Zero-point energy of ⁹Be⁷⁹Br from local energies

The ²Σ⁺ state of ⁹Be⁷⁹Br, not rotating and with electron spin ignored, is modelled in cm⁻¹ on the whole line by

H = −3.522 d²/dx² + V, V = 33730y² − 2200y³ + 2400y⁴, y = 1 − e⁻ˣ < 1.

Here x = 1.3(r − 1.99) for a bond length r in Å, and the reduced mass 8.0885 u gives the kinetic coefficient K = 3.522. V was fitted to CCSD(T)/def2-TZVPP energies from 1.71 to 2.43 Å (rms error 2 cm⁻¹ about its unrounded minimum) and made to keep a single well outside that range; the rounded numbers define H.

Enclose the lowest eigenvalue E₀, and test the spectroscopic formulas for ⁹Be⁷⁹Br against it. All claims are about this model, not about experiment.

Bounds, including any figure marked "at least", are rounded outwards (lower ones down, upper ones up). Slacks and percentages come from the printed numbers.

Expanding, V = 33730(x² − 1.065x³ + 0.7523x⁴ + …). Perturbation theory then gives levels Y₀₀ + ωₑ(v + ½) − ωₑxₑ(v + ½)², with ωₑ = 2√(3.522·33730) = 689.33899, ωₑxₑ = 3.51877 and Dunham's constant Y₀₀ = 0.11941.

A Morse curve D(y − η)² has levels (2v + 1)√(KD)(1 − η) − K(v + ½)². With D = 33225 and η = 0, V minus that curve is about 505y² − 2200y³ + 2400y⁴, which is at least 0 (lowest at y = 0.000). So

E₀ ≥ √(3.522·33225) − 3.522/4 ≥ 341.19.

For A = d/dx + W(y), H = K A†A + U with U = V − KW² + K(1 − y)dW/dy, so E₀ ≥ min U. A linear W repeats the Morse comparison. A term wy² in W would cancel the −2200y³ at w ≈ −3.19, and keeps U bounded below for |w| < √(2400/3.522) = 26.1. Take

W = −0.53254 + 97.91y − 3.18y²,
U ≈ 343.84 + 0.0422y − 22.72y² − 6.824y³ + 2364y⁴.

U has minima 343.785 at y = −0.069 and 343.786 at y = 0.070, so E₀ ≥ 343.78. That removes 95% of the Morse bound's slack. It is still 0.13 under the best upper bound below, 343.9082066. In an uncertified grid solution the discarded K⟨A†A⟩ accounts for 0.00013 cm⁻¹, and the rest is the mean of U above the bound.

From above, take φ = exp(−97.45x − 98e⁻ˣ). Integrating by parts, 196⟨yⁿ⁺¹⟩ = (1.1 − n)⟨yⁿ⟩ + n⟨yⁿ⁻¹⟩, so ⟨y⟩ = 0.005612, ⟨y²⟩ = 0.0051049042, ⟨y³⟩ = 3.383×10⁻⁵ and ⟨y⁴⟩ = 7.7808×10⁻⁵. The kinetic energy is 3.522·97.45/2, and

E₀ ≤ ⟨H⟩ ≈ 171.60945 + 172.18842 − 0.07442 + 0.18674, at most 343.9102.

The local energy Hφ/φ ≈ 344.091 + 34.52y − 95.29y² − 2200y³ + 2400y⁴ has variance σ² = 4.2828. Also V ≥ 33200y², which puts E₁ above 1017. Temple's inequality, E₀ ≥ ⟨H⟩ − σ²/(E₁ − ⟨H⟩), then lowers ⟨H⟩ by 4.2828/(1017 − 343.9102) ≈ 0.00636, to E₀ ≥ 343.9038.

Now multiply φ by a polynomial F(y). Any positive ψ gives Barta's bound E₀ ≥ min Hψ/ψ, which is the factorization with W = −ψ′/ψ; a linear program chooses F for it. Temple's bound uses the F of lowest energy (Ritz's). Each slack is the distance below 343.9082066, relative to the anharmonic shift |E₀ − ωₑ/2| = 0.761.

degree ≤ | Barta | slack | Temple | slack | Ritz (upper) | time
0 | 143.03 | 26400% | 343.9038 | 0.58% | 343.9102 | 300 ms
2 | 328.62 | 2010% | 343.9038 | 0.58% | 343.9102 | 400 ms
4 | 343.825 | 11% | 343.9082062 | 5.3×10⁻⁵% | 343.9082066 | 500 ms
6 | 343.908167 | 0.0052% | 343.9082065 | 1.3×10⁻⁵% | 343.9082066 | 900 ms
8 | 343.9081977 | 0.0012% | 343.9082065 | 1.3×10⁻⁵% | 343.9082066 | 1.4 s

Barta's certificate for degree ≤ 4 is F = 1 − 0.01756y + 0.034y² + 1.084y³ + 0.52y⁴. Its local energy dips to 343.8258 at y = −0.068, 343.8256 at y = 0.065 and 363.7480 at y = 0.774, while φ has an rms width of 0.071 in y. Sturm's theorem shows that neither F nor (H − 343.825)(Fφ)/φ has a root with y ≤ 1.

Barta's bound passes Temple's for φ alone at degree 6. For ⁹Be⁷⁹Br the best enclosure is 343.9082065 ≤ E₀ ≤ 343.9082066 cm⁻¹. Hence ωₑ/2 = 344.669 is too high by at least 0.76, ωₑ/2 − ωₑxₑ/4 = 343.790 is too low by at least 0.11 and ωₑ/2 − ωₑxₑ/4 + Y₀₀ = 343.90921 is too high by at least 0.0010.

Gaps and ratios use the printed bounds unless stated. Intermediate decimals and uncertified values are each rounded from full precision. The final lower bound is the table's at degree 6, and the worked certificates are lower rungs.